Which solvable potential comes closest to the Cornell potential for charmonium?

In the continuum in three dimensions, H = −0.625∇² + V(r), in GeV and GeV⁻¹, for two quarks of mass 1.6, with V(r) = −0.25/r + 0.15r. With n radial nodes, bound the levels (n = 0, ℓ = 3), (n = 2, ℓ = 1), (n = 0, ℓ = 4) and (n = 3, ℓ = 0) by pointwise comparison with solvable potentials. Errors, in brackets, are relative to the kinetic energy.

Bounds are rounded outwards (lower ones down, upper ones up). Errors and the gap come from the printed numbers.

Let U be V plus the centrifugal term. If U − W ≥ c everywhere, min–max puts each level above c plus W's level, and U − W ≤ c puts it below. Each c is proved in interval arithmetic, for rounded parameters. Only some of the forms tried are listed. On each side the last is the best, leaving aside any that barely improves on a simpler one. Errors are measured from the middle of the node count's interval.

For n = 0, ℓ = 3, U = −0.25/r + 0.15r + 7.5/r², and a validated node count gives 1.16909 < E < 1.16910, with a kinetic energy near 0.423.
- The Coulomb form, W = 0.625[s(s − 1)/r² − b/r], has the level 0.625[−b²/(2n + 2s)²]. With s = 4 and b = 6.42: W = 7.5/r² − 4.0125/r and U − W ≥ 1.5024, tightest at r ≈ 5.0. Adding 0.625[−(6.42/8)²] ≈ −0.4025 gives E ≥ 1.099 (17%).
- The Pöschl–Teller form, W = 0.625[α²s(s − 1)/sinh²(αr) − α²b(b + 1) sech²(αr)], has the level 0.625[−α²(b − s − 2n)²] if b > s + 2n. With α = 0.11, s = 3.76 and b = 14.7: W = 0.0784806/sinh²(0.11r) − 1.745349375 sech²(0.11r) and U − W ≥ 2.07191, tightest at r ≈ 3.4 and 6.3. Adding 0.625[−(0.11·10.94)²] ≈ −0.90511 gives E ≥ 1.1668 (0.54%).
- From below, the search found no gain from moving s away from 4 in the Coulomb form.
- The oscillator form, W = 0.625[s(s − 1)/r² + b²r²], has the level 0.625[b(4n + 2s + 1)]. With s = 4 and b = 0.153: W = 7.5/r² + 0.014630625r² and U − W ≤ 0.3371, tightest at r ≈ 5.4. Adding 0.625[0.153·9] ≈ 0.8606 gives E ≤ 1.198 (6.8%).
- The trigonometric Rosen–Morse form, W = 0.625[s(s − 1)α²/sin²(αr) − bα cot(αr)], has the level 0.625[−b²/(2n + 2s)² + α²(n + s)²] inside a wall at π/α. With α = 0.19, s = 5.02 and b = 6.66: W = 0.455320275/sin²(0.19r) − 0.790875 cot(0.19r) and U − W ≤ 0.87932, tightest at r ≈ 3.8 and 6.6. Adding 0.625[0.9538² − (6.66/10.04)²] ≈ 0.29357 gives E ≤ 1.1729 (0.90%).
- From above, the search found no gain from moving s away from 4 in the oscillator form.
The gap is 1.4%. This is how far the two best curves lie from U:
r | 2.8 | 3.9 | 5.2 | 6.7 | 8.4
probability inside r | 2% | 15% | 49% | 84% | 98%
Pöschl–Teller, below | 0.00353 | 0.00067 | 0.00120 | 0.00039 | 0.01582
trigonometric Rosen–Morse, above | 0.01787 | 0.00016 | 0.00187 | 0.00003 | 0.01834

For n = 2, ℓ = 1, U = −0.25/r + 0.15r + 1.25/r², and a validated node count gives 1.4428 < E < 1.4429, with a kinetic energy near 0.518.
- Coulomb, with s = 2 and b = 6.41: W = 1.25/r² − 4.00625/r and U − W ≥ 1.5012, tightest at r ≈ 5.0. Adding 0.625[−(6.41/8)²] ≈ −0.4013 gives E ≥ 1.099 (66%).
- Pöschl–Teller, with α = 0.11, s = 1.75 and b = 15.7: W = 0.00992578125/sinh²(0.11r) − 1.982811875 sech²(0.11r) and U − W ≥ 2.1714, tightest at r ≈ 8.2. Adding 0.625[−(0.11·9.95)²] ≈ −0.7487 gives E ≥ 1.422 (4.0%).
- Oscillator, with s = 2 and b = 0.134: W = 1.25/r² + 0.0112225r² and U − W ≤ 0.4645, tightest at r ≈ 6.9. Adding 0.625[0.134·13] ≈ 1.0888 gives E ≤ 1.554 (21%).
- Trigonometric Rosen–Morse, with α = 0.21, s = 2.91 and b = 4.76: W = 0.15319513125/sin²(0.21r) − 0.62475 cot(0.21r) and U − W ≤ 0.9667, tightest at r ≈ 1.9 and 8.4. Adding 0.625[1.0311² − (4.76/9.82)²] ≈ 0.5176 gives E ≤ 1.485 (8.1%).

For n = 0, ℓ = 4, U = −0.25/r + 0.15r + 12.5/r², and a validated node count gives 1.35570 < E < 1.35571, with a kinetic energy near 0.481.
- Coulomb, with s = 5 and b = 8.53: W = 12.5/r² − 5.33125/r and U − W ≥ 1.746, tightest at r ≈ 5.8. Adding 0.625[−(8.53/10)²] ≈ −0.4548 gives E ≥ 1.291 (13%).
- Pöschl–Teller, with α = 0.089, s = 4.67 and b = 20.2: W = 0.0848482668125/sinh²(0.089r) − 2.12005565 sech²(0.089r) and U − W ≥ 2.54803, tightest at r ≈ 7.4. Adding 0.625[−(0.089·15.53)²] ≈ −1.19400 gives E ≥ 1.3540 (0.35%).
- Oscillator, with s = 5 and b = 0.141: W = 12.5/r² + 0.012425625r² and U − W ≤ 0.4122, tightest at r ≈ 6.3. Adding 0.625[0.141·11] ≈ 0.9694 gives E ≤ 1.382 (5.5%).
- Trigonometric Rosen–Morse, with α = 0.16, s = 6.36 and b = 9.37: W = 0.5454336/sin²(0.16r) − 0.937 cot(0.16r) and U − W ≤ 1.05062, tightest at r ≈ 4.6 and 7.7. Adding 0.625[1.0176² − (9.37/12.72)²] ≈ 0.30805 gives E ≤ 1.3587 (0.62%).

For n = 3, ℓ = 0, U = −0.25/r + 0.15r, and a validated node count gives 1.5739 < E < 1.5740, with a kinetic energy near 0.568.
- Pöschl–Teller, with α = 0.12, s = 0.76 and b = 15: W = −0.0016416/sinh²(0.12r) − 2.16 sech²(0.12r) and U − W ≥ 2.1238, tightest at r ≈ 0.74 and 9.0. Adding 0.625[−(0.12·8.24)²] ≈ −0.6111 gives E ≥ 1.512 (11%).
- Oscillator, with s = 1 and b = 0.126: W = 0.0099225r² and U − W ≤ 0.5343, tightest at r ≈ 7.8. Adding 0.625[0.126·15] ≈ 1.1813 gives E ≤ 1.716 (25%).
- Trigonometric Rosen–Morse, with α = 0.21, s = 2.12 and b = 4.19: W = 0.0654444/sin²(0.21r) − 0.5499375 cot(0.21r) and U − W ≤ 1.0716, tightest at r ≈ 1.4 and 9.4. Adding 0.625[1.0752² − (4.19/10.24)²] ≈ 0.6179 gives E ≤ 1.690 (20%).

By these comparisons, the step from (n = 0, ℓ = 4) up to (n = 2, ℓ = 1) is between 0.063 and 0.131, which proves their order.